Temple and Schur bounds for Mn₄Ni as a 5-site fragment of the honeycomb lattice

Sites 1, 3, 4, 5 are Mn²⁺ (s = 5/2); site 2 is Ni²⁺ (s = 1). H = Σ J Sᵢ·Sⱼ over 4 bonds (model values, cm⁻¹):
J = 7 on 2–4
J = 2 on 1–3, 3–4, 3–5
Bound E(S), the lowest energy of total spin S, and find the ground state's spin.

Bounds are rounded outwards (lower ones down, upper ones up), and the squared elements w and the terms of Schur's sum are rounded up. Errors and differences come from the printed numbers.

With S(…) summing spins, H is H₀ = 7 S₂·S₄ + 2 S(1,2,4,5)·S₃ plus V = −2 S₂·S₃. If S(2,4), S(1,2,4) and S(1,2,4,5) have spins a, b and c, H₀ has Kambe's levels ε = 3.5 a(a+1) − c(c+1) + S(S+1) − 46.375. Also −2 S₂·S₃ ≥ −2×1×(5/2) = −5.

By Weyl, a sector's nth level is at least its nth ε − 5; ρ is this bound for n = 2. Its first Kambe state has ⟨H⟩ = η ≥ E, where each bond of V adds J × projection factors × the dot product of the groups it joins. V's squared elements w to other states follow from 6j symbols, and only nonzero ones are listed. Temple gives E ≥ η − Σw/(ρ − η) if η < ρ. The Schur complement gives E ≥ L if L < ρ and Σ w/(ε − 5 − L) ≤ η − L.

S = 4, 69 multiplets: (a, b, c) = (3/2, 4, 13/2) at ε = −62, (3/2, 3, 11/2) at −49, (3/2, 4, 11/2) at −49, (5/2, 4, 13/2) at −44.5, …
  η = −62 − 2×(−6/65)×(−75/4) = −851/13, between −65.4616 and −65.4615, and ρ = −54.
  To (3/2, 3, 11/2) at −49: w = 2²×7/26 < 1.077
  To (3/2, 4, 11/2) at −49: w = 2²×21/338 < 0.2486
  To (5/2, 4, 13/2) at −44.5: w = 2²×525/338 < 6.214
  To (5/2, 5, 13/2) at −44.5: w = 2²×175/338 < 2.072
  To (5/2, 3, 11/2) at −31.5: w = 2²×49/1053 < 0.1862
  To (5/2, 4, 11/2) at −31.5: w = 2²×49/1521 < 0.1289
  To (5/2, 5, 11/2) at −31.5: w = 2²×56/13689 < 0.01637
  Temple: E ≥ −65.4616 − 9.94307/11.4615 ≥ −66.330.
  Schur: L = −66.083 works, as 1.077/12.083 + 0.2486/12.083 + 6.214/16.583 + 2.072/16.583 + 0.1862/29.583 + 0.1289/29.583 + 0.01637/29.583 ≤ 0.0892 + 0.0206 + 0.3748 + 0.125 + 0.0063 + 0.0044 + 0.0006 = 0.6209 ≤ 0.6214.

S = 3, 69 multiplets: (a, b, c) = (3/2, 3, 11/2) at ε = −57, (3/2, 4, 11/2) at −57, (3/2, 2, 9/2) at −46, (3/2, 3, 9/2) at −46, …
  η = −57 − 2×(−7/110)×(−65/4) = −2599/44, between −59.0682 and −59.0681. The lowest ε is degenerate, so Weyl's E ≥ −62 stands.

Diagonalization certifies −65.89351 ≤ E(4) ≤ −65.89350. Errors from that upper end, relative to η − E ≈ −65.4615 + 65.8935 = 0.432, with Schur and Ritz keeping the lowest Kambe states exactly:
  Weyl: ≥ −67 (256%)
  Temple: ≥ −66.330 (101%)
  1 state: ≥ −66.083 (44%), ≤ −65.4615 (100%)
  3 states: ≥ −66.021 (30%), ≤ −65.548 (80%)
  5 states: ≥ −65.8974 (0.90%), ≤ −65.878 (3.6%)
  11 states: ≥ −65.89397 (0.11%), ≤ −65.8915 (0.46%)
  19 states: ≥ −65.89397 (0.11%), ≤ −65.8915 (0.46%)
Second-order perturbation theory, −65.4615 − 1.077/13 − 0.2486/13 − 6.214/17.5 − 2.072/17.5 − 0.1862/30.5 − 0.1289/30.5 − 0.01637/30.5 ≈ −66.048, is too low by 36% of η − E.

For other spins Weyl gives E(2) ≥ −57 from (3/2, 2, 9/2), E(5) ≥ −57 from (3/2, 4, 13/2), E(1) ≥ −52 from (3/2, 1, 7/2), and no less for the rest. So S = 4 is lowest, by between −62 + 65.8935 = 3.8935 and −59.0681 + 65.89351 = 6.82541 cm⁻¹.